A Delsarte–Yudin test of 17 mutually unbiased bases in dimension 16 as a ground state of 1/r⁶ on ℂP¹⁵

N = 272 pure states of a system with 16 levels act as classical particles. Unit vectors x and y have the distance r = √(1 − |⟨x,y⟩|²). The energy E sums 1/r⁶ over all 36856 pairs, and E₀ is its minimum. The candidate is all 17 mutually unbiased bases that are known to exist here.

Bounds are rounded outwards (lower ones down, upper ones up).

A vector is orthogonal to the 15 others of its basis, and has squared overlap 1/16 with the 256 in other bases.

With t = |⟨x,y⟩|², a pair has f(t) = 1/(1 − t)³. The zonal polynomials of ℂP¹⁵ are P₁ = (16t − 1)/15, P₂ = (153t² − 34t + 1)/120, P₃ = (1140t³ − 513t² + 54t − 1)/680, … Decimals are calculated from unrounded values, and then rounded.
t | partners n | f | P₁ | P₂ | P₃
0 | 15 | 1 | −1/15 | 1/120 | −1/680
1/16 | 256 | 4096/3375 | 0 | −9/2048 | 133/139264
So E/N = ½ Σ n f = 1099201/6750. The candidate's structure factors S_k = 1 + Σ n P_k are S₁ = 0, S₂ = 0, S₃ = 665/544, so it's a 2-design. Any configuration's S_k are sums of squares, and for h = Σ c_k P_k,
2E/N = 272c₀ − h(1) + Σ n (f − h) + Σ_(k≥1) c_k S_k.
A bound needs h ≤ f and c₁, c₂, … ≥ 0.

Equality needs h to touch f at each of the candidate's values of t, tangentially except at 0. That takes degree 2, which the design's strength covers. The divided differences of f at 0, 1/16, 1/16 are
order 0: 1, 4096/3375, 4096/3375
order 1: 11536/3375, 65536/16875
order 2: 125696/16875
Newton's products expand as
t = 1/16 + (15/16) P₁
t(t − 1/16) = 15/4352 + (115/768) P₁ + (40/51) P₂
So h = 14221/11475 + (43738/10125) P₁ + 5.84207988 P₂. The slack f − h = (256/16875)t(t − 1/16)²(801 − 1217t + 491t²)/(1 − t)³ is nonnegative on [0, 1).

Hence E₀/N ≥ (272c₀ − h(1))/2 = (272 × 14221/11475 − 38479/3375)/2. Both slack sums vanish exactly on the candidate, so it is a ground state, and 162.84459 ≤ E₀/N ≤ 162.84460. Newton's products have no negative coefficient on P₁, P₂, …, so the proof works for every f with nonnegative derivatives: the candidate is universally optimal in Cohn and Kumar's sense.

Lower degrees give 162.63 (degree 1, contacts at 0.059).